Closed-form bounds for a C₂₃H₁₅ radical with five hexagons in the Hubbard model

The molecule is C₂₃H₁₅, with the SMILES [CH2]c1cc(-c2ccccc2)c2ccc3cccc4ccc1c2c43. Its 23 carbons, numbered in that order, have one π orbital each, and the 27 bonds are 1–2–…–10, 11–12–…–23, 2–21, 4–11, 5–10, 11–22, 14–23 and 18–23. The Hamiltonian is H = −t Σ hᵢⱼ + U Σ nᵢ↑nᵢ↓, where hᵢⱼ = Σσ (c†ᵢσ cⱼσ + h.c.) hops along a bond. Here t = 1 and U = 2.4, so energies are in units of t.

We bracket E₀, the lowest energy of this finite lattice model with 23 π electrons, from the bond graph and its spectrum. Working figures are rounded, while bounds come from interval arithmetic.

Bounds are rounded outwards (lower ones down, upper ones up), and working figures to the nearest. Gaps and percentages come from the printed bounds, and a percentage after “at least” is rounded down.

The graph is bipartite, with the 12 atoms 1, 3, 5, 7, 9, 11, 13, 15, 17, 19, 21 and 23 on one sublattice and 11 on the other, so by Lieb's theorem the ground state has spin 1/2. Its adjacency matrix A has one zero eigenvalue, and the others are ±x, where y = x² solves y¹¹ − 27y¹⁰ + 311y⁹ − … − 396 = 0. So x = 2.5785, 2.2190, 1.9875, 1.8062, 1.4642, 1.4142, 1 (three times), 0.8923 and 0.5243. Dropping the repulsion gives E₀ ≥ −2Σx ≥ −31.773.

At half filling the repulsion equals 1.2Σ(nᵢ − 1)². Shared equally among each atom's bonds, it leaves 27 dimers, whose lowest states are singlets at w/2 − √(w²/4 + 4), with w the mean of 2.4/degree over the two ends.

degrees | bonds | w | energy ≥
1 and 3 | 1 | 8/5 | −1.3541
2 and 2 | 8 | 6/5 | −1.4881
2 and 3 | 10 | 1 | −1.5616
3 and 3 | 8 | 4/5 | −1.6397

These add up to −41.9925, worse than dropping the repulsion. Give each atom all of its repulsion and half of each hop. Its d neighbours act as one orbital with hopping √d/2, so that star's lowest energy is 0.6 − √(0.36 + d). With one of degree 1, 13 of degree 2 and nine of degree 3, E₀ ≥ −0.5662 − 13×0.9363 − 9×1.2331 = −23.8360.

Langer and Mattis's bound splits H − 13.8 by spin, into two copies of Tσ + 0.6Σsᵢ(nᵢσ − ½), where Tσ is one spin's hopping and sᵢ = 2nᵢ,−σ − 1 = ±1 is conserved. With s the diagonal matrix of those signs, each is at least −½tr√(A² + 0.36 − 0.6(As + sA)). Changing sign on one sublattice reverses only the last term, so by concavity it can be dropped:
E₀ ≥ 13.8 − tr√(A² + 0.36) ≈ 13.8 − 2(2.6474 + 2.2987 + 2.0761 + 1.9032 + 1.5824 + 1.5362 + 3×1.1662 + 1.0753 + 0.7968) − 0.6 = −21.6294, and the certified bound is E₀ ≥ −21.630.

For upper bounds, let the two spins fill the negative levels of −A with opposite staggered potentials ±Δ. At Δ = 0.4, with ω = √(x² + Δ²), each eigenvalue ±x contributes −x²/ω to the hopping energy and Δ/ω to the total staggered moment.

x | eigenvalues | ω | x²/ω | Δ/ω
2.5785 | 2 | 2.609 | 2.548 | 0.153
2.2190 | 2 | 2.255 | 2.184 | 0.177
1.9875 | 2 | 2.027 | 1.949 | 0.197
1.8062 | 2 | 1.850 | 1.763 | 0.216
1.4642 | 2 | 1.518 | 1.412 | 0.264
1.4142 | 2 | 1.470 | 1.361 | 0.272
1.0000 | 6 | 1.077 | 0.929 | 0.371
0.8923 | 2 | 0.978 | 0.814 | 0.409
0.5243 | 2 | 0.659 | 0.417 | 0.607
0.0000 | 1 | 0.400 | 0.000 | 1.000

The hopping energy is −30.470, and the moment per atom is m = 0.3398. Each atom's double occupancy is (1 − mᵢ²)/4, and uneven moments only lower the total, so this spin-density wave's repulsion is at most 13.8(1 − m²) ≈ 12.207, and E₀ ≤ −18.262. A self-consistent unrestricted determinant reaches −18.363, with |n↑ − n↓| = 0.74 (1), 0.44 (3), 0.40 (17), 0.39 (13, 15, 19), 0.36 (12, 20), 0.34 (4), 0.33 (2), 0.32 (16), 0.31 (21), 0.30 (6, 10), 0.29 (11), 0.28 (8), 0.26 (7, 9), 0.25 (14, 18), 0.24 (22) and 0.23 (5, 23) on the atoms in brackets.

A product of singlets puts the six-electron ground state on the hexagons {2, 3, 4, 11, 21, 22}, {5, 6, 7, 8, 9, 10} and {14, 15, 16, 17, 18, 23} (at most −4.9928 each) and the two-electron one on 12–13 and 19–20 (1.2 − √5.44 = −1.1324 each), and leaves one electron on atom 1. The other seven bonds average to zero, so E₀ ≤ −17.243.

With the unrestricted determinant, −21.630 ≤ E₀ ≤ −18.363, a gap of 18% of that state's binding energy from separate atoms. A matrix-product state of bond dimension 200 reaches −20.215, so at least 56% of that gap is on the upper side. Redoing the closed-form constructions at other U gives:

U | E₀ ≥ | ≤ spin-density wave | ≤ product of singlets | gap to the best of these
0.5 | −29.168 | −28.902 | −25.356 | 0.92%
1 | −26.844 | −26.039 | −22.926 | 3.1%
2 | −22.947 | −20.380 | −18.700 | 13%
4 | −17.413 | −12.362 | −12.662 | 38%
8 | −11.318 | −6.588 | −7.088 | 60%
16 | −6.386 | −3.353 | −3.673 | 74%